The anatomy of a DQG certificate for nitramide (N₂H₂O₂), (10e, 9o)

The model geometry is planar C2v, with these bond lengths in Å: N1–N2 1.35; N2–O1, N2–O2 1.21; N1–H1, N1–H2 1.01. Angles: O1–N2–N1 116°, H1–N1–N2 117°. H is the Coulomb Hamiltonian of 10 electrons in the 9 natural orbitals of a ¹A₁ CASSCF/cc-pVDZ solution, with 11 inner orbitals (6 a₁, 1 b₁, 4 b₂) kept full. This finite model is defined by its integrals in double precision, and its lower bounds say nothing about the continuum.

Orbitals (C2v labels; main atomic weights):
1 (a₁): σ(N–N, N–O); N2 2s 43%, N1 2p 24%, O 2p 20%
2 (a₁): σ(N–N, N–O); N2 2p 38%, O 2p 36%
3 (b₁): π(N–O); N2 2p 51%, O 2p 48%
4 (b₂): σ(N–O); O 2p 59%, N2 2p 39%
5 (a₂): nonbonding π; O 2p 99%
6 (b₁): π*(N–O); O 2p 48%, N2 2p 45%
7 (a₁): σ*(N–O); O 2p 41%, N2 2s 39%
8 (b₂): σ*(N–O); N2 2p 43%, O 2p 36%
9 (a₁): σ*(N1–N2); N2 2p 36%, N1 2p 33%

The determinant Φ with occupations |222220000⟩ lies at −259.6568 hartree. E is H's lowest singlet eigenvalue, in millihartree (mEh) from there, and −E will be called the correlation energy. Which spin and symmetry blocks of the D, Q and G conditions carry the lower bound, and which squares hold its slack?

Energy bounds are rounded outwards (lower ones down, upper ones up). The gaps and percentages that follow come from the printed numbers, except the channels' shares in Φ and Ψ, which are rounded to add up to 100%.

⟨H⟩ is linear in the one- and two-electron density matrices (the moments), so its minimum under conditions that every state obeys is a lower bound, here certified in interval arithmetic. The minimizing moments are called the optimum. With annihilators a, occupations n = a†a and their total N, ⟨B†B⟩ ≥ 0 for any linear combination B of monomials aa (D), a†a† (Q) or a†a (G). For aaa (T1) or a†aa (T2), the three-electron terms cancel in ⟨B†B + BB†⟩ ≥ 0. T2′ is ⟨B†B + CC†⟩ ≥ 0, where C is of type a†aa and B adds single annihilators to it. The moments are spin-invariant, and obey the sum rules ⟨X(N − 10)⟩ = ⟨XS_z⟩ = 0 for X = 1 or a†a. So the 10 electrons form 15 singlet and 30 triplet pairs, and the 8 holes 10 and 18. The singlet operators are P(p,q) = (a_p↑a_q↓ + a_q↑a_p↓)/√2, P(p,p) = a_p↑a_p↓ and C(p,q) = (a†_p↑a_q↑ + a†_p↓a_q↓)/√2, and the triplets are represented by R(p,q) = a_p↑a_q↑ and M(p,q) = a†_p↑a_q↓. Each condition thus splits into a singlet and a triplet channel, which are matrices with a row for each operator.

Full CI (1,380 ¹A₁ functions) gives a state Ψ with the leading weights |222220000⟩ 0.922, |222202000⟩ 0.022, |222111100⟩ 0.0086, |221121010⟩ 0.0064, |220222000⟩ 0.0053, |211221100⟩ 0.0038 and occupations 1.983, 1.975, 1.972, 1.968, 1.940, 0.087, 0.032, 0.024, 0.019. Ψ proves E ≤ −163.385 and is numerically exact, so a lower bound's gap to that is its own slack. DQG gives E ≥ −186.6 in 0.2 s, a gap of 23.215 mEh, or 14% of the correlation energy.

The multipliers found write H − L = Σ w B†B, with L the bound and w ≥ 0 in mEh, up to the sum rules and the spin average. So in Φ the squares add up to −L = 186.6 mEh. These are the largest, with the leading terms of each normalized B (all such details are uncertified).
block | terms of B that annihilate Φ | its other terms | w | ⟨B†B⟩ in Φ | product
G singlet A₁ | 0.57 C(4,8) − 0.41 C(2,7) + 0.35 C(1,7) + … | 0.14 C(1,1) − 0.13 C(5,5) − 0.13 C(6,3) + 0.10 C(8,4) − 0.07 C(7,2) + … | 1772 | 0.041 | 72.7
G singlet B₂ | 0.51 C(4,7) − 0.40 C(7,8) − 0.34 C(2,8) + … | −0.13 C(6,5) + 0.06 C(7,4) − 0.04 C(8,2) + … | 1894 | 0.021 | 39.8
Q singlet A₁ | 0.52 P†(5,5) + 0.45 P†(1,1) + 0.44 P†(3,3) + … | 0.15 P†(6,6) + 0.07 P†(8,8) + 0.06 P†(7,7) + 0.05 P†(9,9) + … | 338 | 0.033 | 11.2
G triplet A₁ | 0.55 M(4,8) − 0.43 M(2,7) + 0.33 M(1,7) + … | −0.07 M(8,4) + 0.06 M(6,3) + 0.05 M(7,2) − 0.04 M(9,2) − 0.03 M(7,1) + … | 759 | 0.013 | 9.87
That is 72% of the sum.

In Ψ they add up to the gap, and the bound would be exact if every B annihilated Ψ. These are the largest there.
block | terms of B that annihilate Φ | its other terms | w | ⟨B†B⟩ in Ψ | product
G singlet B₂ | 0.51 C(4,7) − 0.40 C(7,8) − 0.34 C(2,8) + … | −0.13 C(6,5) + 0.06 C(7,4) − 0.04 C(8,2) + … | 1894 | 0.0011 | 2.08
G singlet B₁ | 0.58 C(1,6) − 0.58 C(3,7) − 0.34 C(2,6) + … | 0.05 C(6,1) − 0.04 C(7,3) − 0.02 C(9,3) | 512 | 0.0033 | 1.69
G singlet B₂ | 0.58 C(1,8) + 0.43 C(4,7) + 0.36 C(7,8) + … | −0.05 C(6,5) + 0.04 C(8,1) + 0.02 C(7,4) − 0.01 C(8,2) + 0.01 C(9,4) | 493 | 0.0029 | 1.43
G singlet A₁ | 0.57 C(4,8) − 0.41 C(2,7) + 0.35 C(1,7) + … | 0.14 C(1,1) − 0.13 C(5,5) − 0.13 C(6,3) + 0.10 C(8,4) − 0.07 C(7,2) + … | 1772 | 0.00067 | 1.19
That is 28% of the sum.

Each channel's share of those two sums, over all its squares before rounding, and the bound without it:
channel | rows | in Φ | in Ψ | E ≥ without it | factor on the gap
D singlet | 45 | 4% | 6% | −189.9 | ×1.14
D triplet | 36 | < 1% | 1% | −186.7 | ×1.00
Q singlet | 45 | 11% | 10% | −197.4 | ×1.47
Q triplet | 36 | < 1% | 9% | −189.9 | ×1.14
G singlet | 81 | 73% | 56% | −806 | ×27.7
G triplet | 81 | 12% | 18% | −201.6 | ×1.65

Without the G singlet, the optimum violates G, for example on orbitals 3 [π(N–O)], 4 [σ(N–O)], 6 [π*(N–O)] and 8 [σ*(N–O)]. Take B₁ = a†₆↓a₃↓, B₂ = a†₄↓a₈↓ and B₃ = a†₃↑a₆↑.
rounded mean of | Ψ | optimum
B₁†B₁ = n₃↓(1−n₆↓) = n₃↓ − n₃↓n₆↓ | 0.955 | 0.856
B₂†B₂ = (1−n₄↓)n₈↓ = n₈↓ − n₄↓n₈↓ | 0.008 | 0.074
B₃†B₃ = (1−n₃↑)n₆↑ = n₆↑ − n₃↑n₆↑ | 0.013 | 0.071
B₁†B₂ = a†₃↓a₆↓a†₄↓a₈↓ = a†₃↓a†₄↓a₈↓a₆↓ | 0.033 | 0.216
B₁†B₃ = a†₃↓a₆↓a†₃↑a₆↑ = a†₃↑a†₃↓a₆↓a₆↑ | −0.073 | −0.233
B₂†B₃ = a†₈↓a₄↓a†₃↑a₆↑ = −a†₃↑a†₈↓a₆↑a₄↓ | −0.006 | 0.002
For B = B₁ − 2B₂ + 2B₃, the last column gives ⟨B†B⟩ = 0.856 + 4×0.074 + 4×0.071 − 4×0.216 − 4×0.233 − 8×0.002 = −0.376, against 0.663 in Ψ.

Without the G triplet, the optimum violates G, for example on orbitals 2 [σ(N–N, N–O)], 4 [σ(N–O)] and 7, 8 [σ*(N–O)]. Take B₁ = a†₂↑a₄↓, B₂ = a†₈↑a₇↓ and B₃ = a†₇↑a₈↓.
rounded mean of | Ψ | optimum
B₁†B₁ = (1−n₂↑)n₄↓ = n₄↓ − n₂↑n₄↓ | 0.0105 | 0.0076
B₂†B₂ = n₇↓(1−n₈↑) = n₇↓ − n₇↓n₈↑ | 0.0132 | 0.0053
B₃†B₃ = (1−n₇↑)n₈↓ = n₈↓ − n₇↑n₈↓ | 0.0091 | 0.0036
B₁†B₂ = a†₄↓a₂↑a†₈↑a₇↓ = a†₄↓a†₈↑a₇↓a₂↑ | 0.0022 | 0.0054
B₁†B₃ = a†₄↓a₂↑a†₇↑a₈↓ = a†₄↓a†₇↑a₈↓a₂↑ | 0.0033 | 0.0058
B₂†B₃ = a†₇↓a₈↑a†₇↑a₈↓ = −a†₇↑a†₇↓a₈↓a₈↑ | −0.0031 | −0.0046
For B = B₁ − B₂ − B₃, the last column gives ⟨B†B⟩ = 0.0076 + 0.0053 + 0.0036 − 2×0.0054 − 2×0.0058 − 2×0.0046 = −0.0151, against 0.0156 in Ψ.

Without the Q singlet, the optimum violates Q, for example on orbitals 3 [π(N–O)], 5 [nonbonding π] and 6 [π*(N–O)]. Take B₁ = a†₆↑a†₆↓, B₂ = a†₅↑a†₅↓ and B₃ = a†₃↑a†₃↓.
rounded mean of | Ψ | optimum
B₁†B₁ = (1−n₆↑)(1−n₆↓) = 1 − n₆↑ − n₆↓ + n₆↑n₆↓ | 0.943 | 0.923
B₂†B₂ = (1−n₅↑)(1−n₅↓) = 1 − n₅↑ − n₅↓ + n₅↑n₅↓ | 0.023 | 0.026
B₃†B₃ = (1−n₃↑)(1−n₃↓) = 1 − n₃↑ − n₃↓ + n₃↑n₃↓ | 0.006 | 0.008
B₁†B₂ = a₆↓a₆↑a†₅↑a†₅↓ = a†₅↑a†₅↓a₆↓a₆↑ | −0.145 | −0.180
B₁†B₃ = a₆↓a₆↑a†₃↑a†₃↓ = a†₃↑a†₃↓a₆↓a₆↑ | −0.073 | −0.111
B₂†B₃ = a₅↓a₅↑a†₃↑a†₃↓ = a†₃↑a†₃↓a₅↓a₅↑ | 0.011 | −0.023
For B = B₁ + 2B₂ + 2B₃, the last column gives ⟨B†B⟩ = 0.923 + 4×0.026 + 4×0.008 − 4×0.180 − 4×0.111 − 8×0.023 = −0.289, against 0.275 in Ψ.

Without the D singlet, the optimum violates D, for example on orbitals 1 [σ(N–N, N–O)], 4 [σ(N–O)] and 8 [σ*(N–O)]. Take B₁ = a₁↓a₁↑, B₂ = a₄↓a₄↑ and B₃ = a₈↓a₈↑.
rounded mean of | Ψ | optimum
B₁†B₁ = n₁↑n₁↓ | 0.986 | 0.987
B₂†B₂ = n₄↑n₄↓ | 0.973 | 0.975
B₃†B₃ = n₈↑n₈↓ | 0.003 | 0.004
B₁†B₂ = a†₁↑a†₁↓a₄↓a₄↑ | 0.002 | 0.006
B₁†B₃ = a†₁↑a†₁↓a₈↓a₈↑ | −0.014 | −0.062
B₂†B₃ = a†₄↑a†₄↓a₈↓a₈↑ | −0.050 | −0.071
For B = B₁ + B₂ + 11B₃, the last column gives ⟨B†B⟩ = 0.987 + 0.975 + 121×0.004 + 2×0.006 − 22×0.062 − 22×0.071 = −0.468, against 0.918 in Ψ.

Without the Q triplet, the optimum violates Q, for example on orbitals 5 [nonbonding π] and 6 [π*(N–O)]. For B = a†₅↑a†₆↑, B†B = (1−n₅↑)(1−n₆↑) = 1 − n₅↑ − n₆↑ + n₅↑n₆↑ has the mean 0.0003 in Ψ, but −0.0012 in that optimum.

Dropping a single symmetry block of G gives these lower bounds, and factors on the gap.
symmetry | rows | singlet | triplet
A₁ | 25 | −748 (×25.2) | −196.4 (×1.42)
A₂ | 16 | −190.3 (×1.16) | −186.8 (×1.01)
B₁ | 20 | −195.3 (×1.37) | −187.5 (×1.04)
B₂ | 20 | −388 (×9.68) | −191.0 (×1.19)

Adding three-index channels to DQG, one at a time:
added | rows | E ≥ | gap closed | seconds
T1 doublet | 240 | −172.25 | 62% | 0.5
T1 quartet | 84 | −181.04 | 24% | 0.3
T2′ doublet | 738 | −164.356 | 96% | 2.8
T2′ quartet | 324 | −172.12 | 62% | 0.5
all four | 1386 | −164.356 | 96% | 3.3